Vibrational levels v = 0 to 7 of ⁷⁵As¹⁹F

The ³Σ⁻ state of ⁷⁵As¹⁹F, not rotating and with electron spin ignored, is modelled in cm⁻¹ on the whole line by

H = −3.604 d²/dx² + V, V = 33330y² − 300y³ + 3900y⁴ − 700y⁵, y = 1 − e⁻ˣ < 1.

Here x = 1.8(r − 1.748) for a bond length r in Å, and the reduced mass 15.155 u gives the kinetic coefficient K = 3.604. V was fitted to CCSD(T)/def2-TZVPP energies from 1.56 to 2.08 Å (rms error 4 cm⁻¹ about its unrounded minimum) and made to keep a single well outside that range; the rounded numbers define H.

Enclose the eigenvalues E₀ < … < E₇. Could a single Morse curve have these 8 levels? All claims are about this model, not about experiment.

Bounds, including derived ones and any figure marked "at least", are rounded outwards (lower ones down, upper ones up). Unless stated otherwise, widths and differences come from the printed numbers.

A lower bound on E₇ from a trial function needs one on E₈ first. The Morse curve M = 34000(y − 0.0005)² − 31 lies under V, since V − M ≈ 30.99 + 34y − 670y² − 300y³ + 3900y⁴ − 700y⁵ is never negative for y ≤ 1 (Sturm's theorem). Its levels, 699.7528(v + ½) − 3.604(v + ½)² − 31, are lower bounds by the min–max principle: E₀ ≥ 317.9, E₁ ≥ 1010.5, E₂ ≥ 1695.8, E₃ ≥ 2373.9, E₄ ≥ 3044.9, E₅ ≥ 3708.6, E₆ ≥ 4365.1, E₇ ≥ 5014.4 and E₈ ≥ 5656.5.

As trial functions take φ_v = exp(−(96.35 − v)x − 96.9e⁻ˣ) L_v^(192.7 − 2v)(193.8e⁻ˣ), with L a Laguerre polynomial. They are the eigenfunctions of a Morse curve close to 33840(y − 0.000516)², and their mean energies ε and variances σ² are rational. Kato's inequalities, ε − σ²/(β − ε) ≤ E_v ≤ ε + σ²/(ε − α) for E_(v−1) ≤ α < ε < β ≤ E_(v+1), pass each level's best bound so far to its neighbour. Going down, the first step is 5027.0841 − 138.92/(5656.5 − 5027.0841) for E₇. Going up from E₀ ≤ 346.003, the first step is 1033.1152 + 24.56/687.1122 for E₁.

v | ε | σ² | lower | upper
0 | 346.0021 | 12.49 | 345.983 | 346.003
1 | 1033.1152 | 24.56 | 1033.079 | 1033.151
2 | 1714.1365 | 36.90 | 1714.081 | 1714.191
3 | 2389.0434 | 43.95 | 2388.977 | 2389.109
4 | 3057.8134 | 47.25 | 3057.742 | 3057.885
5 | 3720.4246 | 54.59 | 3720.341 | 3720.508
6 | 4376.8553 | 79.196 | 4376.733 | 4376.976
7 | 5027.0841 | 138.92 | 5026.863 | 5027.298

Lehmann's method uses all functions at once: if (H − λ)(H − 5656.5) is negative on a j-dimensional space, at least j levels lie between λ and 5656.5, and as at most 8 lie below that, E_(8−j) > λ. Take exp(−(89.35 + k)x − 96.9e⁻ˣ) for k = 0, …, N − 1, which span φ₀ to φ₇ at N = 8. With Ritz values from above, the widths for some of the levels, in parts per million of the fundamental (687.1 cm⁻¹), are as follows. The first row is the table above, and the others are taken before rounding. Only the first row's time includes optimizing the exponents.

functions | E₀ | E₁ | E₃ | E₅ | E₆ | E₇ | time
one each | 29 | 100 | 190 | 240 | 350 | 630 | 700 ms
N = 8 | <0.001 | 0.0092 | 2.5 | 29 | 78 | 300 | 10 ms
N = 12 | <0.001 | <0.001 | <0.001 | 0.0022 | 0.030 | 6.3 | 10 ms
N = 16 | <0.001 | <0.001 | <0.001 | <0.001 | <0.001 | <0.001 | 20 ms

For v = 4, ε is provably below E_v (by 0.0030), so the mean alone would have been a false upper bound. The best of these enclosures for ⁷⁵As¹⁹F, rounded outwards, are:

v | E_v | E_v − 2E_(v−1) + E_(v−2)
0 | [345.99082, 345.99083] | –
1 | [1033.10254, 1033.10255] | –
2 | [1714.12929, 1714.12930] | [−6.08499, −6.08495]
3 | [2389.04300, 2389.04301] | [−6.11306, −6.11302]
4 | [3057.81636, 3057.81637] | [−6.14037, −6.14033]
5 | [3720.42285, 3720.42286] | [−6.16689, −6.16685]
6 | [4376.83670, 4376.83671] | [−6.19266, −6.19262]
7 | [5027.03286, 5027.03287] | [−6.21771, −6.21767]

A Morse spectrum has equal second differences, so these levels are not one. Extrapolating it from the lowest three gives 21E₂ − 35E₁ + 15E₀ for v = 7. That lies in [5027.98814, 5027.98885], and is too high by at least 0.95 cm⁻¹.

Gaps and ratios use the printed bounds unless stated. Intermediate decimals and uncertified values are each rounded from full precision.